Two qubits with YY coupling, and two modes with anisotropic and transverse coupling

With Pauli matrices X, Y, Z and untruncated oscillators a and b, in units of a's quantum,
H = 1.5(Z₁ + Z₂) + Y₁Y₂ + a†a + 2b†b + [(0.6X₂ + 0.3iY₂)a† + h.c.] + 0.5X₁(b + b†).
Bound the ground energy E from below, by sums of squares and by constraints on the ground state's moments.

Bounds are rounded outwards (lower ones down, upper ones up). Gaps and percentages come from the printed numbers, unless stated otherwise.

H is real and commutes with Z₁Z₂(−1)^(a†a + b†b). A Ritz state with up to 6 quanta gives E ≤ −3.40210256, which is S ≈ 0.240 below the uncoupled level at −3.162. Dropping the squares A†A with A = 0.6X₂ + 0.3iY₂ + a and 2A†A with A = 0.25X₁ + b leaves −0.575 + 1.5Z₁ + 1.86Z₂ + Y₁Y₂, so E ≥ −4.0807, a gap of 2.8 S.

Any other squares A†A may be dropped too, if what remains acts on the qubits alone. Letting A combine a, a†, b, b† and qubit operators of the same symmetry gives −3.4180, closing 98% of that gap. Further terms in A, the best pair first, with the runners-up in brackets:
Z₂a and Z₂a†: −3.40299, 99.9% closed (in their place, the pair with Z₁Z₂a would reach about −3.40719 and that with X₁X₂a −3.41254).

Pruned and rounded, such a certificate is H = R + Σ Qᵢⱼvᵢ†vⱼ, with Q positive semidefinite and given by its lower triangle:
v = (X₁, iY₁, X₂, iY₂, a, b, b†, Z₂a, Z₂a†),
Q = [0.76; −0.75, 0.86; 0, −0.23, 0.71; −0.23, 0.5, −0.75, 0.95; 0, 0, 0, 0, 0.01; 0.36, −0.15, −0.02, −0.07, 0, 1.96; 0.14, −0.15, 0.02, −0.07, 0, 0, 0.04; −0.01, 0.09, −0.03, 0.26, 0, 0.01, −0.01, 0.83; 0.01, 0.09, −0.33, 0.34, 0, 0.01, −0.01, 0, 0.16].
Expanding reproduces H's terms with oscillators, for example:
X₂a: 0.26 + 0.34 = 0.6
iY₂a: 0.03 − 0.33 = −0.3
X₁b: 0.36 + 0.14 = 0.5
a†a: 0.01 + 0.83 + 0.16 = 1
b†b: 1.96 + 0.04 = 2
iY₁b: 0.15 − 0.15 = 0
X₂b: −0.02 + 0.02 = 0
iY₂b: 0.07 − 0.07 = 0
X₁Z₂a: −0.01 + 0.01 = 0
iY₁Z₂a: −0.09 + 0.09 = 0
What remains is R = −3.48, so E ≥ −3.48. This short version closes 89% of the first gap.

Allowing every A that is linear in the oscillators is the same as minimizing ⟨H⟩ over moments of degree 2 with all ⟨A†A⟩ ≥ 0, and gives −3.40230. An eigenstate also has ⟨[H, O]⟩ = 0, which that optimum violates. Of the most violated cases, these four gain most, with shares from unrounded bounds:
[H, Z₁X₂a] = −0.6Z₁ + 0.3Z₁Z₂ − Z₁X₂a + 3iZ₁Y₂a − 0.6(Z₁Z₂a² − Z₁Z₂a†a) − i(Y₁X₂ab + Y₁X₂b†a) has the mean −0.0035. Imposed alone, it closes 1.6% of what is left.
[H, X₂a] = −0.6 + 0.3Z₂ − X₂a + 3iY₂a − 2iY₁Z₂a − 0.6(Z₂a² − Z₂a†a) has the mean 0.0034. Imposed alone, it closes 1.4% of what is left.
[H, iY₂a] = 0.3 − 0.6Z₂ + 3X₂a − iY₂a − 1.2(Z₂a² + Z₂a†a) has the mean 0.0036. Imposed alone, it closes 1.2% of what is left.
[H, iZ₁Y₂a] = 0.3Z₁ − 0.6Z₁Z₂ − 2X₁a + 3Z₁X₂a − iZ₁Y₂a − 1.2(Z₁Z₂a² + Z₁Z₂a†a) + Y₁Y₂ab + Y₁Y₂b†a has the mean −0.0033. Imposed alone, it closes under 1% of what is left.
A ground state has ⟨O†[H, O]⟩ ≥ 0 as well, since O cannot lower its energy. The cases that limit the fourth moments are
O = a²: ⟨1.2X₂a†²a + 0.6iY₂a†²a + 2a†²a²⟩ ≤ 0.
O = ab: ⟨0.5X₁a†b†a + 0.6X₂a†b†b + 0.3iY₂a†b†b + 3a†b†ab⟩ ≤ 0.
O = b²: ⟨X₁b†²b + 4b†²b²⟩ ≤ 0.

In the table O runs over the products whose commutator fits the degree, and ⟨Oᵢ†[H, Oⱼ]⟩ is a positive matrix.
constraints | moments | lower bound | gap/S | time
degree 2: squares | 65 | −3.40230 | 8.2e-4 | 20 ms
and [H, O] | 65 | −3.402191 | 3.7e-4 | 20 ms
and O†[H, O] | 65 | −3.402186 | 3.5e-4 | 50 ms
degree 4: squares alone | 291 | −3.40230 | 8.2e-4 | 0.2 s
and O†[H, O] for O = a², ab, b² | 291 | −3.40210300 | 1.8e-6 | 0.2 s
and [H, O] | 291 | −3.40210264 | 3.3e-7 | 0.3 s
and O†[H, O] | 291 | −3.40210258* | 8.3e-8 | 0.6 s
*Proved, but the solver was too inaccurate to tell whether these constraints give more.
Squares of degree 4 alone gain nothing, as their quartic terms cannot cancel. The solver's residuals are bounded with the ground state's ‖aᵏψ‖ ≤ 0.9ᵏ and ‖bᵏψ‖ ≤ 0.25ᵏ, which follow from taking those powers for O. Maximizing ⟨H⟩ under the last row's constraints gives E ≤ −3.4021025 with no trial state.

With ⟨H⟩ held below the Ritz bound, the sixth row encloses these moments of the equal mixture of ground states:
moment | first row's optimum (uncertified) | proved
⟨Z₁⟩ | −0.934 | [−0.9345, −0.9344]
⟨Z₂⟩ | −0.865 | [−0.8657, −0.8656]
⟨Y₁Y₂⟩ | −0.300 | [−0.3003, −0.3002]
⟨X₂a⟩ | −0.215 | [−0.2142, −0.2141]
⟨iY₂a⟩ | 0.197 | [0.1976, 0.1977]
⟨X₁b⟩ | −0.098 | [−0.0978, −0.0977]
⟨a²⟩ | 0.070 | [0.0691, 0.0692]
⟨a†a⟩ | 0.052 | [0.0513, 0.0514]
⟨b†b⟩ | 0.010 | [0.0101, 0.0102]